Ground-state bootstrap of three coupled Kerr oscillators with one- and two-photon driving

Bosonic modes a, b and c have, with no cut-off on the number of quanta,
  H = a†²a² − 3a†a + 2b†²b² − b†b − 2(b†² + b²) + c†²c² − 3c†c − (c† + c) − 0.25(a†b + b†a) − 0.25(a†b†c + c†ab) + 0.5(a†c†a + a†ac).
Bound its lowest eigenvalue E₀ on both sides.

Bounds, including derived ones, are rounded outwards (lower ones down, upper ones up). Widths, growth factors and percentages come from the printed numbers.

Means are taken in a ground state, averaged over (a, b) → (−a, −b) and complex conjugation, so they are real. The equations of motion are
  [a, H] = 2a†a² + 0.5c†a + 0.5ac − 0.25b†c − 3a − 0.25b
  [b, H] = 4b†b² − 0.25a†c − 0.25a − 4b† − b
  [c, H] = 2c†c² + 0.5a†a − 0.25ab − 3c − 1
Stationarity, ⟨[O, H]⟩ = 0, gives
  O = c: 2⟨c†c²⟩ + 0.5⟨a†a⟩ − 0.25⟨ab⟩ − 3⟨c⟩ − 1 = 0
  O = a²: 4⟨a†a³⟩ + ⟨a²c⟩ + ⟨c†a²⟩ − 0.5⟨b†ac⟩ − 4⟨a²⟩ − 0.5⟨ab⟩ = 0
  O = a†b: −2⟨a†b†a²⟩ + 4⟨b†²ab⟩ − 0.25⟨c†a²⟩ − 0.5⟨b†ac⟩ − 0.5⟨b†c†a⟩ + 0.25⟨c†b²⟩ − 0.25⟨a†a⟩ − 4⟨ab⟩ + 2⟨b†a⟩ + 0.25⟨b†b⟩ = 0
  O = ab: 2⟨a†a²b⟩ + 4⟨b†ab²⟩ − 0.25⟨a†ac⟩ + 0.5⟨abc⟩ + 0.5⟨c†ab⟩ − 0.25⟨b†bc⟩ − 0.25⟨a²⟩ − 4⟨ab⟩ − 4⟨b†a⟩ − 0.25⟨b²⟩ − 0.25⟨c⟩ = 0
  O = b²: 8⟨b†b³⟩ − 0.5⟨b†c†a⟩ − 0.5⟨ab⟩ + 2⟨b²⟩ − 8⟨b†b⟩ − 4 = 0
No operator lowers the ground energy, so ⟨O†[H, O]⟩ ≥ 0:
  O = a: −2⟨a†²a²⟩ − ⟨a†ac⟩ + 0.25⟨c†ab⟩ + 3⟨a†a⟩ + 0.25⟨b†a⟩ ≥ 0
  O = a†: 2⟨a†²a²⟩ + ⟨a†ac⟩ − 0.25⟨c†ab⟩ + ⟨a†a⟩ − 0.25⟨b†a⟩ + ⟨c⟩ − 3 ≥ 0
  O = b: −4⟨b†²b²⟩ + 0.25⟨c†ab⟩ + 0.25⟨b†a⟩ + 4⟨b²⟩ + ⟨b†b⟩ ≥ 0
  O = b†: 4⟨b†²b²⟩ − 0.25⟨c†ab⟩ − 0.25⟨b†a⟩ − 4⟨b²⟩ + 7⟨b†b⟩ − 1 ≥ 0
  O = a†a: 0.25⟨c†ab⟩ + 0.25⟨b†a⟩ ≥ 0
  O = a†b: 2⟨a†²b†a²b⟩ − 4⟨a†b†²ab²⟩ + 0.25⟨a†c†a²b⟩ + ⟨a†b†abc⟩ − 0.25⟨b†c†ab²⟩ + 0.25⟨a†b†a²⟩ + 4⟨a†ab²⟩ + 2⟨a†b†ab⟩ − 0.25⟨b†²ab⟩ − 4⟨b†²b²⟩ + 0.5⟨c†ab⟩ + ⟨b†bc⟩ + 0.25⟨b†a⟩ + 4⟨b²⟩ − 2⟨b†b⟩ ≥ 0

With squares only, the optimum has ⟨(c†c − 2)(c†c − 3)⟩ = −0.15, which no whole number of quanta allows. Imposing the sign of such products, near the mean numbers that diagonalization gives for the Kerr modes and their total, closes 3.4% of its distance from the best upper bound found below.

By themselves, squares O†O with O above degree 2 add nothing, since their leading terms can't cancel. They count in the rows that impose both ⟨O†O⟩ ≥ 0 and ⟨O†[H, O]⟩ ≥ 0, which do not use the products. The table has the least and greatest ⟨H⟩ that the constraints allow, for all O up to a degree, from exactly checked semidefinite duals. The width between them is relative to 2.26, the best upper bound's gain over the best coherent state, whose energy is about −9.995.

constraints | free moments | lower | upper | width | seconds
squares only | 59 | −13.246 | none | — | 0.1
squares and such products | 59 | −13.212 | none | — | 0.2
both, degree 2 | 113 | −13.246 | −4.49 | 3.9 | 0.6
both, degree 3 | 415 | −12.41 | −10.18 | 0.99 | 44

A trial state with 18 oscillator states a mode gives E₀ ≤ −12.25. With constraints left out at degree 3, each bound's distance from the opposite end of the best interval, [−12.41, −12.25], grows by the factor in brackets:

restriction | lower | upper
O above degree 2 only annihilates | −13.24 (×6.2) | −5.70 (×3.0)
O above degree 2 has at most one creation operator | −12.61 (×2.3) | −6.06 (×2.8)
no O above degree 2 mixes modes | −13.03 (×4.9) | −9.63 (×1.2)
⟨O†[H, O]⟩ ≥ 0 only to degree 2, stationarity kept | −12.44 (×1.2) | −6.18 (×2.8)
⟨O†O⟩ only to degree 2 | −13.244 (×6.2) | −9.30 (×1.4)

With ⟨H⟩ at most the trial state's energy, the constraints bound other means, beside uncertified values.

mean of | certified at degree 3 | an optimum with squares only
a†a | [1.45, 2.27] | 2.12
b†b | [1.36, 1.59] | 1.60
c†c | [1.85, 2.38] | 2.21
a†²a² | [0.9, 3.4] | 2.80
a†² + a² | [−0.6, 1.4] | 0.0052
a†b + b†a | [0.8, 2.6] | 1.46
a†b† + ab | [0.5, 2.6] | 1.14
a†b†ab | [2.1, 3.5] | 3.38

The best coherent state, rounded to a = 1.1, b = 1.2 and c = 1.3, gives E₀ ≤ −9.977. On the Fock states |1, 0, 2⟩, |1, 2, 2⟩, |1, 2, 3⟩, |2, 1, 2⟩, |2, 3, 2⟩,
  H = [−7, −2√2, 0, 0, 0; −2√2, −5, −0.5√3, −0.5, 0; 0, −0.5√3, −4, 0, −0.75√2; 0, −0.5, 0, −9, −2√6; 0, 0, −0.75√2, −2√6, 1],
and the vector (0.1, 0.14, 0.08, 1, 0.41) gives E₀ ≤ −11.0. The ratio ⟨a†²a²⟩/⟨a†a⟩² is in [0.1, 1.7], which doesn't decide between bunching and antibunching.